Relaxation rate of a facilitated spin chain with a softened constraint

In equilibrium the sites of an infinite chain independently hold 0 or 1, with probabilities 1/4 and 3/4. Site i is redrawn at rate 1 if at least one of the sets {i − 1, i + 2} and {i + 1, i + 2} holds only 1's, and at rate 1/10 otherwise. Bound the generator's gap Δ.

All bounds are rounded outwards (lower ones down, upper ones up). The percentage width comes from the printed bounds, as does the percentage after “at least”, which is rounded down.

Minus the generator is H = Σhᵢ, where hᵢ = g(1 − average over site i), and the rate g depends on the context, which is written with a dot for that site. Comparison with independent sites gives Δ ≥ 1/10.

On 2 free sites (in parentheses) between fixed ones, the nonzero blocks of H are
0(00,01,10,11)00 (and 1 more with this spectrum): [[6,−3,−3,0], [−1,4,0,−3], [−1,0,4,−3], [0,−1,−1,2]]/40, eigenvalues 0, 1/10 (×2), 1/5
0(00,01,10,11)01 (and 2 more with this spectrum): [[6,−3,−3,0], [−1,4,0,−3], [−1,0,31,−30], [0,−1,−10,11]]/40, characteristic polynomial x(10x − 1)(400x² − 480x + 71), eigenvalues 0, 1/10, (12 − √73)/20, (12 + √73)/20
0(00,01,10,11)11: [[33,−30,−3,0], [−10,40,0,−30], [−1,0,31,−30], [0,−10,−10,20]]/40, characteristic polynomial x(x − 1)(40x² − 84x + 35), eigenvalues 0, (21 − √91)/20, 1, (21 + √91)/20
1(00,01,10,11)10: [[33,−3,−30,0], [−1,31,0,−30], [−10,0,13,−3], [0,−10,−1,11]]/40, eigenvalues 0, 1/10, 1, 11/10
1(00,01,10,11)11: [[6,−3,−3,0], [−1,4,0,−3], [−1,0,4,−3], [0,−1,−1,2]]/4, eigenvalues 0, 1 (×2), 2

On 3 free sites, the slowest blocks of H are
0(000,001,010,011,100,101,110,111)00: [[9,−3,−3,0,−3,0,0,0], [−1,7,0,−3,0,−3,0,0], [−1,0,7,−3,0,0,−3,0], [0,−1,−1,32,0,0,0,−30], [−1,0,0,0,7,−3,−3,0], [0,−1,0,0,−1,5,0,−3], [0,0,−1,0,−1,0,5,−3], [0,0,0,−10,0,−1,−1,12]]/40, characteristic polynomial x(10x − 1)²(5x − 1)²(8000x³ − 12000x² + 4120x − 381), eigenvalues 0, 1/10 (×2), 0.156, 1/5 (×2), 0.290, …
0(000,001,010,011,100,101,110,111)01: [[9,−3,−3,0,−3,0,0,0], [−1,7,0,−3,0,−3,0,0], [−1,0,34,−30,0,0,−3,0], [0,−1,−10,41,0,0,0,−30], [−1,0,0,0,7,−3,−3,0], [0,−1,0,0,−1,5,0,−3], [0,0,−1,0,−1,0,32,−30], [0,0,0,−10,0,−1,−10,21]]/40, characteristic polynomial x(10x − 1)(400x² − 480x + 71)(25600x⁴ − 66560x³ + 49664x² − 13216x + 1119), eigenvalues 0, 1/10, 0.171, (12 − √73)/20, 0.273, …

A short certificate, checked exactly, is M = 0.35{h₁,h₂} + 0.65{h₂,h₃} + {h₁,h₃} + ΣᵢΣ_P aᵢ(P) g(P) Pᵢ ≥ 0, where h = Σg(P) P, with one projector P for each context:
context | g | a₁, a₂, a₃ | g − Σa
0·00 | 1/10 | −0.05, 0, −0.01 | 0.16
0·01 | 1/10 | 0, −0.05, −0.01 | 0.16
0·10 | 1/10 | −0.07, 0, 0.01 | 0.16
0·11 | 1 | 0.45, 0.16, 0.23 | 0.16
1·00 | 1/10 | −0.05, −0.02, 0.01 | 0.16
1·01 | 1 | 0.54, −0.05, 0.35 | 0.16
1·10 | 1/10 | −0.1, 0.02, 0.02 | 0.16
1·11 | 1 | 0.4, 0.1, 0.34 | 0.16
The anticommutators have total weight 1 at each distance up to 2, as in H², and farther terms commute and have products ≥ 0. So the translates of M add up to at most H² − 0.16H, and Δ ≥ 0.16.

Upper bounds. A test function Σₓe^(ikx)uₓ gives Δ ≤ f/S, its Dirichlet form over its variance, per site. Below, [w] is 1 where the string w occurs and 0 elsewhere. For u = [000] at k = 0, f sums probability × rate × |change|² over one direction of each move that contributes: 00(1→0)00 3/1024 × 1/40 × 9; 00(1→0)01 9/1024 × 1/40 × 4; 00(1→0)10 9/1024 × 1/40 × 1; 00(1→0)11 27/1024 × 1/4 × 1; 10(1→0)00 9/1024 × 1/40 × 4; 10(1→0)01 27/1024 × 1/40 × 1; 1(1→0)00 9/256 × 1/40 × 1. S is the Fourier sum of the covariances at all distances, and both come from unrounded values. The best few distinct bounds from each length of string, with k the best multiple of π/2 or π/3 for each u:
u | mean | covariance at distance 0, 1, … | k | S | f | Δ ≤
[0] | 1/4 | 3/16 | 0 | 3/16 | 1407/10240 | 469/640
[00] | 1/16 | 15/256, 3/256 | 0 | 21/256 | 303/5120 | 101/140
[11] | 9/16 | 63/256, 27/256 | 0 | 117/256 | 1953/5120 | 217/260
[000] | 1/64 | 63/4096, 15/4096, 3/4096 | 0 | 99/4096 | 441/40960 | 49/110
[010] | 3/64 | 183/4096, −9/4096, 27/4096 | π | 255/4096 | 681/20480 | 227/425
[0000] | 1/256 | 255/65536, 63/65536, 15/65536, 3/65536 | 0 | 417/65536 | 1041/327680 | 347/695
[00000] | 1/1024 | 0.000976, 0.000243, 0.0000601, 0.0000143, … | 0 | 0.001616 | 0.0009161 | 0.567
[000000] | 1/4096 | 0.000244, 0.0000610, 0.0000152, 3.76×10⁻⁶, … | 0 | 0.0004061 | 0.0002595 | 0.640
Optimizing u on 2, 3, 7, 9 sites (2, 4, 64, 256 parameters, 0.6 s) gives Δ ≤ 0.675, 0.410, 0.357, 0.355 at k = 0.

Lower bounds. Let εₘ be the least nonzero level of m consecutive terms with the worst fixed boundary. Terms more than 2 apart commute, so their products are ≥ 0, and ‖h‖ ≤ 1. Squaring the block and adding its translates, as Knabe did, then gives Δ ≥ (mεₘ − 2²)/(m − 2), which no length below makes positive. More flexibly, a semidefinite program makes Σᵢⱼhᵢhⱼ/(m − |i − j|) − γΣhᵢ/m + Y⊗1 − 1⊗Y ≥ 0 on the block, where Y acts on the excited states of m − 1 terms, within each class of strings that they connect. Over all translates Y cancels and only distant products are missing, so H² ≥ γH and Δ ≥ γ.
m | largest matrix | εₘ ≥ | that boundary | unknowns in Y | γ | seconds
3 | 8 | 1/10 | 0…00 | 48 | 0.206 | 0.06
4 | 16 | 1/10 | 0…00 | 224 | 0.215 | 0.1
5 | 32 | 1/10 | 0…00 | 960 | 0.322 | 0.6
6 | 64 | 1/10 | 0…00 | 3968 | 0.327 | 16
7 | 128 | 0.099999 | 0…00 | – | not run | 0.08
8 | 256 | 0.099999 | 0…00 | – | not run | 0.3

What mattered at m = 5. Each version of that inequality is limited by a worst block state (uncertified), whose products at distance 0, 1, … add up to about the best γ, in units of its energy. With Y = 0 it has ≈0, ≈0, ≈0, 50, 50% of its energy on successive terms (averaged over degenerate states), whereas Y forces equal shares.
version | % of its energy in the leading contexts | products by distance | γ
Y = 0 | 1·10: 47, 1·00: 28, 0·10: 16, 0·00: 9 | 0.1000, ≈0, ≈0, ≈0, ≈0 | 0.0999
no products beyond distance 2 | 1·10: 43, 1·00: 18, 0·10: 17, 0·00: 9, the rest: 13 | 0.201, −0.012, 0.025 | 0.214
full | 1·10: 23, 0·11: 17, 1·00: 15, 0·00: 15, the rest: 30 | 0.350, −0.052, −0.052, 0.010, 0.066 | 0.322

So 0.327 ≤ Δ ≤ 0.355, a width of 7.9% of the upper bound. The level ε₈ ≤ 0.100001, with ≈0, ≈0, ≈0, ≈0, ≈0, ≈0, 50, 50% of its energy on successive terms (averaged over its degenerate states), lies at least 69% below Δ: the ends put it inside the bulk gap.